Charge transfer with three strictly correlated electrons on 8 sites of a face-centred cubic lattice

A finite lattice model has three electrons, at most one per site. With coordinates in units of 1/√2, the sites are A (1,0,0), B (0,1,0), C (0,0,1), D (2,0,1), E (1,1,1), F (1,0,2), G (1,1,3), H (2,2,3). The screened pair energy 120 exp(−r/2)/r is rounded to w = 73, 42, 29, 22, 18, 14, 12 at squared distances r² = 1, 2, 3, 4, 5, 6, 7. For 0 ≤ x ≤ 0.6 the mean occupations are ρ = A 0.4, B 0.3, C 0.6 − x, D 0.6 − x, E 0.5, F 0.5, G 0.1 + x, H x. A plan is a mixture of configurations (lists of occupied sites) with these means, and V(x) is the least mean repulsion of any plan.

The pair energies are
   B  C  D  E  F  G  H
A 73 73 73 73 42 18 12
B    73 29 73 29 18 12
C       42 73 73 29 14
D          73 73 29 22
E             73 42 29
F                73 29
G                   73

Lower bounds. For a potential u on the sites, let c be the least of repulsion minus summed u over the 56 configurations. Averaging over a plan gives V(x) ≥ c + Σ u_i ρ_i(x), a line of slope u_G + u_H − u_C − u_D. Each u below is optimal at the stated x, and a configuration that attains c is in brackets.
1. At x = 0, u = (85, 66, 110, 72, 110, 97, 22, 0) has c = 144 − 248 = −104 (ABF) and Σuρ = 268.7 − 160x, so V ≥ 164.7 − 160x.
2. At x = 0.6, u = (13, 0, 24, 17, 61, 61, 74, 24) has c = 133 − 148 = −15 (AEG) and Σuρ = 98.2 + 57x, so V ≥ 83.2 + 57x.
3. Lines 1 and 2 cross at x ≈ 0.38, where u = (57, 44, 68, 61, 105, 83, 28, 0) has c = 188 − 245 = −57 (AEF) and Σuρ = 210.2 − 101x, so V ≥ 153.2 − 101x.
4. Lines 1 and 3 cross at x ≈ 0.19, where u = (85, 72, 96, 72, 116, 83, 28, 0) has c = 144 − 240 = −96 (ABF) and Σuρ = 258.7 − 140x, so V ≥ 162.7 − 140x.
5. Lines 2 and 3 cross at x ≈ 0.44, where u = (57, 44, 68, 61, 105, 105, 50, 0) has c = 188 − 267 = −79 (AEF) and Σuρ = 223.4 − 79x, so V ≥ 144.4 − 79x.
6. Lines 3 and 4 cross at x ≈ 0.24, where u = (74, 61, 85, 61, 105, 83, 28, 0) has c = 144 − 218 = −74 (ABF) and Σuρ = 232.3 − 118x, so V ≥ 158.3 − 118x.

Upper bounds. At both ends, and wherever the highest line changes, a plan attains it:
x = 0: 0.3 AEF + 0.2 BCD + 0.2 CDE + 0.1 ACF + 0.1 BDF + 0.1 CDG costs 0.3·188 + 0.2·144 + 0.2·188 + 0.1·188 + 0.1·131 + 0.1·100 = 164.7.
Lines 1 and 4, x = 2/20 = 0.1: 0.4 AEF + 0.2 BCD + 0.2 CDG + 0.1 BDF + 0.1 CEH costs 0.4·188 + 0.2·144 + 0.2·100 + 0.1·131 + 0.1·116 = 148.7.
Lines 4 and 6, x = 4.4/22 = 0.2: 0.2 AEF + 0.2 BDF + 0.2 CDG + 0.2 CEH + 0.1 ABF + 0.1 AEG costs 0.2·188 + 0.2·131 + 0.2·100 + 0.2·116 + 0.1·144 + 0.1·133 = 134.7.
Lines 6 and 3, x = 5.1/17 = 0.3: 0.3 BDF + 0.2 AEG + 0.2 AFH + 0.2 CEG + 0.1 CEH costs 0.3·131 + 0.2·133 + 0.2·83 + 0.2·144 + 0.1·116 = 122.9.
Lines 3 and 5, x = 8.8/22 = 0.4: 0.3 AEG + 0.2 BFH + 0.1 AFH + 0.1 BDF + 0.1 CDG + 0.1 CEG + 0.1 EFH costs 0.3·133 + 0.2·70 + 0.1·83 + 0.1·131 + 0.1·100 + 0.1·144 + 0.1·131 = 112.8.
Lines 5 and 2, x = 61.2/136 = 0.45: 0.35 AEG + 0.3 BFH + 0.15 CDG + 0.15 EFH + 0.05 AFG costs 0.35·133 + 0.3·70 + 0.15·100 + 0.15·131 + 0.05·133 = 108.85.
x = 0.6: 0.3 BFH + 0.3 EGH + 0.2 AEG + 0.2 AFG costs 0.3·70 + 0.3·144 + 0.2·133 + 0.2·133 = 117.4.
Mixing neighbouring plans attains it in between, so V is exact throughout. Its greatest sag below its end-to-end chord is 20.38, and relative to that the largest gap was 52% with 2 lines, 9.3% with 3 and 4.7% with 4 or 5.

At a kink two potentials are optimal, so their difference stops a combination of counts n from fluctuating:
x | slope | in every optimal plan
0.1 | −160 → −140 | 3n(BEG) − 7n(CF) = −4
0.2 | −140 → −118 | n(FGH) = 1
0.3 | −118 → −101 | n(ABC) = 1
0.4 | −101 → −79 | n(FG) = 1
0.45 | −79 → 57 | n(GH) = 1
For any bias b between −79 and 57, V(x) − bx is least at x = 0.45.